A lower bound worked in full for HBOH, (3e, 3o)

The model geometry is planar Cs, with these bond lengths in Å: B–O 1.33; B–H1 1.22; O–H2 0.97. Angles: H1–B–O 126°, H2–O–B 116°. Dihedral: H1–B–O–H2 0°. H is the Coulomb Hamiltonian of 3 electrons in the 3 natural orbitals of a ²A′ CASSCF/def2-SVP solution, with 6 inner orbitals (6 a′) kept full.

Orbitals (Cs labels; main atomic weights; outer means beyond the valence shells):
1 (a″): π(B–O); O 2p 87%, B 2p 12%
2 (a′): on B; B 2p 66%, B 2s 27%
3 (a″): partly outer O p

With E_pq = Σ_σ a†_pσ a_qσ, and leaving out the constant energy of the nuclei and inner orbitals, H = Σ h_pq E_pq + ½ Σ (pq|rs)(E_pq E_rs − δ_qr E_ps). The integrals below, rounded to whole millihartrees (mEh), define this finite model, whose lower bounds say nothing about the continuum. Those not related to them by permutation symmetry are zero.
h₁₁ = −1542, h₂₂ = −946, h₃₃ = −693, h₁₃ = 185
(11|11) = 680, (22|22) = 498, (33|33) = 549, (11|22) = 307, (11|33) = 583, (22|33) = 342
(12|12) = 5, (13|13) = 159, (23|23) = 18
(11|13) = −194, (12|23) = 6, (13|22) = 17, (13|33) = −144

Enclose its lowest doublet energy E by a trial state and a certificate short enough to check.

Energy bounds are rounded outwards (lower ones down, upper ones up), and floors on eigenvalues and the certificate's constant are rounded down. Gaps come from the printed energies.

The determinant Φ with occupations |210⟩ has E₀ = 2h₁₁ + h₂₂ + (11|11) + 2(11|22) − (12|12) = −2741. These orthogonal functions have its spin:
E₃₁²Φ/2, with coupling to Φ (13|13) = 159, lies −2h₁₁ + 2h₃₃ − (11|11) + (33|33) − 2(11|22) + 2(22|33) + (12|12) − (23|23) = 1624 above it
On Φ and these, H − E₀ has the lower triangle [0; 159, 1624]. The coefficients 1, −0.1 give E ≤ −2741 − 15.56/1.01 ≤ −2756.40. Full CI, which is numerically exact, gives E ≤ −2756.518, so the correlation energy E₀ − E is 15.518 mEh.

On 3 electrons, H is a sum over pairs of K = (h + h′)/2 + v, where h and h′ act on the pair's two electrons and v is their repulsion. A doublet has on average 1.5 singlet and 1.5 triplet pairs. Each costs at least K's lowest eigenvalue for its spin (the D condition). The normalized pair 11 has 2×(−1542)/2 + 680 = −862.0, and 12 has (−1542 − 946)/2 + 307 ± 5. Here are K's blocks, as rounded lower triangles, each with a floor on its eigenvalues that was proved by exact elimination.
Singlet 11, 13, 22, 33: [−862.0; −143.5, −375.5; 5.0, 8.5, −448.0; 159.0, −72.8, 18.0, −144.0] ≥ −925.0
Singlet 12, 23: [−932.0; 115.5, −459.5] ≥ −958.8
Triplet 12, 23: [−942.0; −103.5, −495.5] ≥ −964.9
Triplet 13: −693.5
So E ≥ −1.5×958.8 − 1.5×964.9 ≥ −2885.6, a gap of 832% of the correlation energy.

Holes give the Q condition. The full shell has the Fock elements F₁₁ = −1542 + 680 + 2×307 − 5 + 2×583 − 159 = 754, F₂₂ = −946 + 498 + 2×307 − 5 + 2×342 − 18 = 827, F₃₃ = −693 + 549 + 2×583 − 159 + 2×342 − 18 = 1529 and F₁₃ = −125, and the energy tr(h + F) = −71. Its 3 holes have −F for h and the same repulsion, and form 1.5 singlet and 1.5 triplet pairs.
Singlet 11, 13, 22, 33: [−74.0; −186.0, −399.5; 5.0, 8.5, −329.0; 159.0, −115.3, 18.0, −980.0] ≥ −1019.4
Singlet 12, 23: [−478.5; 85.5, −818.0] ≥ −838.4
Triplet 12, 23: [−488.5; −73.5, −854.0] ≥ −868.3
Triplet 13: −717.5
So E ≥ −71 − 1.5×1019.4 − 1.5×868.3 ≥ −2902.6, a gap of 941%.

Subtracting squares first does better. Let γ_pq = ⟨E_pq⟩ and Γ_pq,rs = Σ_στ ⟨a†_pσ a†_qτ a_sτ a_rσ⟩ = Γ_qp,sr = Γ_rs,pq in a real state, so that ⟨H⟩ = Σ h_pq γ_pq + ½ Σ (pr|qs) Γ_pq,rs. ‖B‖² is ⟨B†B⟩ summed over any spin components, and σ_pq = a†_p σ a_q with Pauli's matrices.
s₁ = ‖E₁₃ + 0.68E₂₂ + 0.1E₃₁ − 0.68‖² = 0.4624 + 0.01γ₁₁ − 0.4624γ₂₂ + γ₃₃ − 1.496γ₁₃ + 1.01Γ₁₃,₃₁ + 0.4624Γ₂₂,₂₂ + 0.2Γ₁₁,₃₃ + 1.496Γ₁₂,₃₂
s₂ = ‖σ₁₃ − 0.1σ₃₁ − 0.02σ₂₂‖² = 0.03γ₁₁ + 0.0012γ₂₂ + 3γ₃₃ − 2.02Γ₁₃,₁₃ − 1.01Γ₁₃,₃₁ − 0.0012Γ₂₂,₂₂ + 0.6Γ₁₁,₃₃ + 0.072Γ₁₂,₂₃ + 0.036Γ₁₂,₃₂
s₃ = ‖σ₃₃‖² = 3γ₃₃ − 3Γ₃₃,₃₃

In ⟨H⟩ − 284.2s₁ − 156.3s₂ − 49s₃, these coefficients change:
constant: −0.4624×284.2 ≥ −131.42
γ₁₁: −1542 − 0.01×284.2 − 0.03×156.3 ≈ −1549.53
γ₂₂: −946 + 0.4624×284.2 − 0.0012×156.3 ≈ −814.77
γ₃₃: −693 − 284.2 − 3×156.3 − 3×49 = −1593.1
γ₁₃: 370 + 1.496×284.2 ≈ 795.16
Γ₁₃,₁₃: 583 + 2.02×156.3 ≈ 898.73
Γ₁₃,₃₁: 159 − 1.01×284.2 + 1.01×156.3 ≈ 29.82
Γ₂₂,₂₂: 249 − 0.4624×284.2 + 0.0012×156.3 ≈ 117.77
Γ₃₃,₃₃: 274.5 + 3×49 = 421.5
Γ₁₁,₃₃: 159 − 0.2×284.2 − 0.6×156.3 = 8.38
Γ₁₂,₂₃: 12 − 0.072×156.3 ≈ 0.75
Γ₁₂,₃₂: 34 − 1.496×284.2 − 0.036×156.3 = −396.79
Sharing each, unrounded, among its equal moments gives new integrals, and a new K.
Singlet 11, 13, 22, 33: [−869.53; 6.78, −642.77; 5.00, 8.49, −579.23; 8.38, 77.49, 18.00, −750.10] ≥ −870.18
Singlet 12, 23: [−870.15; 0.77, −843.94] ≥ −870.18
Triplet 12, 23: [−880.15; −0.02, −879.94] ≥ −880.16
Triplet 13: at least −702.42
So E ≥ −131.42 − 1.5×870.18 − 1.5×880.16 = −2756.93, a gap of 2.7%, and with the short trial state −2756.93 ≤ E ≤ −2756.40.

What each square buys, with the weights optimized afresh each time:
square | E ≥ with those up to it | E ≥ with all but it
s₁ | −2781.5 | −2885.4
s₂ | −2770.3 | −2777.4
s₃ | −2757.0 | −2770.3

A semidefinite program over all squares of aa, a†a† and a†a (DQG) certifies −2756.634 (a gap of 0.75%, in 0.04 s). Adding T1 and T2′, the sums of two squares of cubic operators whose three-electron terms cancel, gives −2756.519 (exact but for rounding).